Classical Heisenberg spins on the two-leg ladder, with J₁, J₁′, J₂, J₃ and J₅

The infinite two-leg ladder consists of the integer points (x, y) with y = 0 or 1, with metric R² = x² + y². Each site has a classical unit vector S in three dimensions, and H = Σ J Sᵢ·Sⱼ, counting each pair once, with couplings labelled by symmetry class.

class | R² | example | pairs per site
1 | 1 | (0,0) to (1,0) | 1
1′ | 1 | (0,0) to (0,1) | 1/2
2 | 2 | (0,0) to (1,1) | 1
3 | 4 | (0,0) to (2,0) | 1
5 | 9 | (0,0) to (3,0) | 1

Bound the ground-state energy per site, E₀, for (J₁, J₁′, J₂, J₃, J₅) = (−8, 4, 6, 5, 4), (10, −11, 7, 9, −3), (−12, 9, −4, 5, −3) and (6, −6, 1, 1, 1).

Decimal bounds are rounded outwards (lower ones down, upper ones up). The field that saturates the spins is rounded up, and gaps come from the printed bounds.

The Luttinger–Tisza method relaxes |S| = 1 on every site to ⟨|S|²⟩ = 1 on average. The energy is then a quadratic form in Fourier modes, so E₀ ≥ min λ(k), where λ is the lowest eigenvalue of Λ = ½ Σ J e^(ik·r), summed over the separations r from one sublattice to another. Here k·r = ux, and the sublattices are those of (0,0) and (0,1). The nonzero upper entries are
Λ₁₁ = Λ₂₂ = J₁ cos u + J₃ cos 2u + J₅ cos 3u
Λ₁₂ = (1/2)J₁′ + J₂ cos u

Symmetric points of the zone, with some exact eigenvalues, are:
k₁ = 0°: (2J₁ − J₁′ − 2J₂ + 2J₃ + 2J₅)/2, (2J₁ + J₁′ + 2J₂ + 2J₃ + 2J₅)/2
k₂ = 180°: (J₁′ + 2J₃ − 2J₁ − 2J₂ − 2J₅)/2, (2J₂ + 2J₃ − 2J₁ − J₁′ − 2J₅)/2

For (−8, 4, 6, 5, 4), in terms of each class's mean C = ⟨Sᵢ·Sⱼ⟩, the energy per site is E = −8C₁ + 2C₁′ + 6C₂ + 5C₃ + 4C₅ ≥ −25. A squared sum of the spins a, b, c, … of a cluster is never negative, and averaging it over the cluster's symmetry images constrains these means. Brackets give the classes of its pairs. Elaborate squares can do better than simple ones, but are listed only where they match the best bound from λ.
On the straight row a (0,0), b (1,0), c (2,0) [ab, bc in class 1; ac in 3], L₁ = ⟨|a − b + c|²⟩ = 3 − 4C₁ + 2C₃ ≥ 0.
On the straight row a (0,0), b (1,0), c (3,0) [ab in 1; bc in 3; ac in 5], ⟨|2a − b + c|²⟩ = 6 − 4C₁ − 2C₃ + 4C₅, so L₂ = 3 − 2C₁ − C₃ + 2C₅ ≥ 0.
On (0,0), (2,0), (1,1) [ac, bc in 2; ab in 3], L₃ = ⟨|a + b + c|²⟩ = 3 + 4C₂ + 2C₃ ≥ 0. So E + 16 = (3/2)L₁ + L₂ + (3/2)L₃ + 2(1 + C₁′) + 2(1 + C₅) ≥ 0.
In floating point, λ = −7, 5 at the symmetric points. The least found is −15.6146, at k = 56.2°. A grid of N steps along each reciprocal period misses at most B(2π/N)²/8, where B sums bounds on Λ's second derivatives in those phases. With B = 70, the grids N = 8, 64, 8192 (refined only where needed, in interval arithmetic) have the least λ = −14.7279, −15.6145, −15.61457, and so prove E₀ ≥ −20.2, −15.699, −15.6146.
Coplanar spins at azimuth k·r + φ on the site at r (one φ for each sublattice), with k = 56.2°, φ = (0°, 180°), all at polar angle 90° (as whenever none is given), have C = (0.556296, −1, −0.556296, −0.381070, −0.980271) and E ≤ −15.6145. So −15.6146 ≤ E₀ ≤ −15.6145. Relative to the size of the upper bound, the gaps were 60% (bonds), 2.5% (squares) and 0.00064% (Luttinger–Tisza, all from the grid and rounding). The lower bound used only ⟨|S|²⟩ = 1, so it holds for every mode. The uniform mode has eigenvalue 9, so at magnetization M, E ≥ −15.6146 + 24.6146M², and a field h ≥ 49.23, which adds −hM, saturates the spins.

For (10, −11, 7, 9, −3), E = 10C₁ − (11/2)C₁′ + 7C₂ + 9C₃ − 3C₅ ≥ −69/2.
On the sites of L₁, L₄ = ⟨|a + b + c|²⟩ = 3 + 4C₁ + 2C₃ ≥ 0.
On the sites of L₂, ⟨|b + 2c − a|²⟩ = 6 − 2C₁ + 4C₃ − 4C₅, so L₅ = 3 − C₁ + 2C₃ − 2C₅ ≥ 0. So E + 108/5 = (7/4)L₃ + (51/20)L₄ + (1/5)L₅ + (11/2)(1 − C₁′) + (13/5)(1 − C₅) ≥ 0.
Here λ = 29/2, −21/2 at the symmetric points. The least found is −21.5070, at k = 119.1°. With B = 80, the grids N = 8, 64, 8192 have the least λ = −19.6421, −21.4994, −21.50698, and so prove E₀ ≥ −25.9, −21.596, −21.5070.
Coplanar spins with k = 119.1°, φ = (0°, 0°) have C = (−0.486335, 1, −0.486335, −0.526956, 0.998890) and E ≤ −21.5069. So −21.5070 ≤ E₀ ≤ −21.5069. The gaps were 60% (bonds), 0.43% (squares) and 0.00046% (Luttinger–Tisza, all from the grid and rounding).

For (−12, 9, −4, 5, −3), E = −12C₁ + (9/2)C₁′ − 4C₂ + 5C₃ − 3C₅ ≥ −57/2.
On the square a (0,0), b (1,0), c (0,1), d (1,1) [ab, cd in 1; ac, bd in 1′; ad, bc in 2], ⟨|a − b + c − d|²⟩ = 4 − 4C₁ + 4C₁′ − 4C₂, so L₆ = 1 − C₁ + C₁′ − C₂ ≥ 0.
On the straight row a (−1,0), b (0,0), c (1,0), d (2,0) [ab, bc, cd in 1; ac, bd in 3; ad in 5], ⟨|b + d − a − c|²⟩ = 4 − 6C₁ + 4C₃ − 2C₅, so L₇ = 2 − 3C₁ + 2C₃ − C₅ ≥ 0. So E + 21/2 = 4L₆ + (5/2)L₇ + (1/2)(1 − C₁) + (1/2)(1 + C₁′) + (1/2)(1 − C₅) ≥ 0.
Here λ = −21/2, 23/2 at the symmetric points. The least found is −21/2, at k₁.
Collinear spins with k = 0°, φ = (0°, 180°) have C = (1, −1, −1, 1, 1) and E = −21/2. So E₀ = −21/2. The gaps were 171% (bonds) and 0 (squares).

For (6, −6, 1, 1, 1), E = 6C₁ − 3C₁′ + C₂ + C₃ + C₅ ≥ −12.
On the sites of L₂, ⟨|2a + b + c|²⟩ = 6 + 4C₁ + 2C₃ + 4C₅, so L₈ = 3 + 2C₁ + C₃ + 2C₅ ≥ 0.
On (0,0), (1,0), (0,1) [ab in 1; ac in 1′; bc in 2], ⟨|2a + b − c|²⟩ = 6 + 4C₁ − 4C₁′ − 2C₂, so L₉ = 3 + 2C₁ − 2C₁′ − C₂ ≥ 0.
On the sites of L₃, ⟨|a + b + 2c|²⟩ = 6 + 8C₂ + 2C₃, so L₁₀ = 3 + 4C₂ + C₃ ≥ 0. So E + 10 = (1/2)L₈ + L₉ + (1/2)L₁₀ + 3(1 + C₁) + (1 − C₁′) ≥ 0.
Here λ = 6, −10 at the symmetric points. The least found is −10, at k₂.
Collinear spins with k = 180°, φ = (0°, 0°) have C = (−1, 1, −1, 1, −1) and E = −10. So E₀ = −10. The gaps were 20% (bonds) and 0 (squares).